A particle in a dodecomino

· A · · ·
· B C · ·
· D E F G
H I J K ·
· L · · ·

A to L are unit squares. Bound the lowest eigenvalue λ of the continuum −∇² in the lettered region, with ψ = 0 on its walls. How is the kinetic energy shared between the directions?

Bounds, including the ranges in percent, are rounded outwards (lower ones down, upper ones up). Gaps and those ranges come from the printed bounds.

Enlarging the region lowers λ, so the enclosing 5×5 box gives λ ≥ π²(1/25 + 1/25) ≥ 0.7895. Rounding it into a disc of the same area 12 also lowers it (Faber–Krahn), so λ ≥ 2.4048²π/12 ≥ 1.514. Along a wall-to-wall chord of length ℓ, the kinetic energy is at least π²/ℓ² per unit probability. Summed over the axis-parallel chords through a point, 1/ℓ² is 1/25 + 1/16 = 41/400 in D and I; 1/16 + 1/9 = 25/144 in E and J; 1/25 + 1/4 = 29/100 in B; 1/16 + 1/4 = 5/16 in F and K; 1/9 + 1/4 = 13/36 in C; 1/25 + 1 = 26/25 in A and L; and no less in G and H. So λ ≥ 41π²/400 ≥ 1.011.

The inscribed 2×3 rectangle BCDEIJ gives λ ≤ 13π²/36 ≤ 3.565. A better trial state mixes the normalized ground states of four rectangles, each extended by zero: u₁ on BCDEIJ (2×3, level 3.565), u₂ on DEFIJK (3×2, level 3.565), u₃ on ABDIL (1×5, level 10.27) and u₄ on DEFG (4×1, level 10.49). Where they overlap, (∫uᵢuⱼ, ∫∇uᵢ·∇uⱼ) is (0.656, 1.44) for u₁u₂; (0.543, 1.56) for u₁u₃; (0.429, 0.737) for u₁u₄; (0.264, 0.394) for u₂u₃; (0.534, 1.65) for u₂u₄; (0.135, 0.138) for u₃u₄. These are rounded to the safe side, and ψ = 10u₁ + 10u₂ + u₃ + u₄ has ∫ψ² ≥ 368.87 and ∫|∇ψ|² ≤ 1108.856, so λ ≤ 3.007.

Hersch's method gives each shared edge its own number p, and adds p∫ψ² over that edge to the energy on one side and −p∫ψ² on the other, which changes nothing in total. Each square then separates into intervals with these Robin coefficients at their ends (∞ at walls), and λ is at least the lowest square's level. The table gives each interval's two coefficients and its ground state, with rounded constants and coordinates measured within the square, and adds up the exact levels, each rounded down.

square | x ends: ground state | y ends: ground state | level ≥
A | (∞, ∞): sin(πx) | (−2.7, ∞): sinh(2.67(1−y)) | 9.869 − 7.153 = 2.716
B | (∞, −0.1): sin(1.50x) | (−0.6, 2.7): sin(0.529(1−y) + 0.19) | 2.263 + 0.280 = 2.543
C | (0.1, ∞): sin(1.63(1−x)) | (−1.1, ∞): sinh(0.553(1−y)) | 2.663 − 0.307 = 2.356
D | (∞, −0.3): sin(1.35x) | (0.1, 0.6): cos(0.782y − 0.13) | 1.829 + 0.611 = 2.440
E | (0.3, 1.2): cos(1.10x − 0.27) | (0.3, 1.1): cos(1.07y − 0.27) | 1.203 + 1.148 = 2.351
F | (−1.2, 2.7): sinh(1.09(1−x) + 0.43) | (0.6, ∞): sin(1.88(1−y)) | −1.189 + 3.533 = 2.344
G | (−2.7, ∞): sinh(2.67(1−x)) | (∞, ∞): sin(πy) | −7.153 + 9.869 = 2.716
H | (∞, −2.7): sinh(2.67x) | (∞, ∞): sin(πy) | −7.153 + 9.869 = 2.716
I | (2.7, −0.1): sin(1.09x + 0.39) | (2.7, −0.1): sin(1.09y + 0.39) | 1.198 + 1.198 = 2.396
J | (0.1, 0.5): cos(0.734x − 0.14) | (∞, −0.3): sin(1.35y) | 0.538 + 1.829 = 2.367
K | (−0.5, ∞): sin(1.17(1−x)) | (∞, −0.6): sin(1.05y) | 1.358 + 1.108 = 2.466
L | (∞, ∞): sin(πx) | (∞, −2.7): sinh(2.67y) | 9.869 − 7.153 = 2.716

Hence λ ≥ 2.344, set by F. Subdividing tightens this. Each row below uses the optimal p on its grid for the lower bound, and Rayleigh–Ritz with piecewise biquadratic functions for the upper one. Graded parts grow as 1:3:5:… from both ends.

parts per side | numbers p | functions | lower | upper | gap/upper | time
1 | 14 | 29 | 2.394 | 2.617 | 8.5% | 7 ms
2 equal | 76 | 153 | 2.463 | 2.589 | 4.9% | 10 ms
4 equal | 344 | 689 | 2.518 | 2.578 | 2.3% | 30 ms
8 equal | 1456 | 2913 | 2.547 | 2.574 | 1.0% | 0.1 s
8 graded | 1456 | 2913 | 2.558 | 2.572 | 0.54% | 0.2 s
16 graded | 5984 | 11969 | 2.5671 | 2.5710 | 0.15% | 0.8 s

The certificate's 2.344 closes 79% of the gap between Faber–Krahn's 1.514 and the upper bound 2.5710.

Let T be the ground state's kinetic energy along the x axis. Multiplying that term by t is the same as dividing lengths along the axis by √t, and the new level is at most 2.5710 + (t − 1)T.

t | lower | upper | hence
0.25 | 1.3776 | 1.3814 | T ≤ 1.60
0.64 | 2.0701 | 2.0753 | T ≤ 1.40
0.81 | 2.3138 | 2.3196 | T ≤ 1.36
1.21 | 2.8224 | 2.8296 | T ≥ 1.19
1.44 | 3.0872 | 3.0951 | T ≥ 1.17
4 | 5.467 | 5.483 | T ≥ 0.965

With 2.5671 ≤ λ ≤ 2.5710, T is 46% to 53% of λ along x (the best trial state has 49.6%).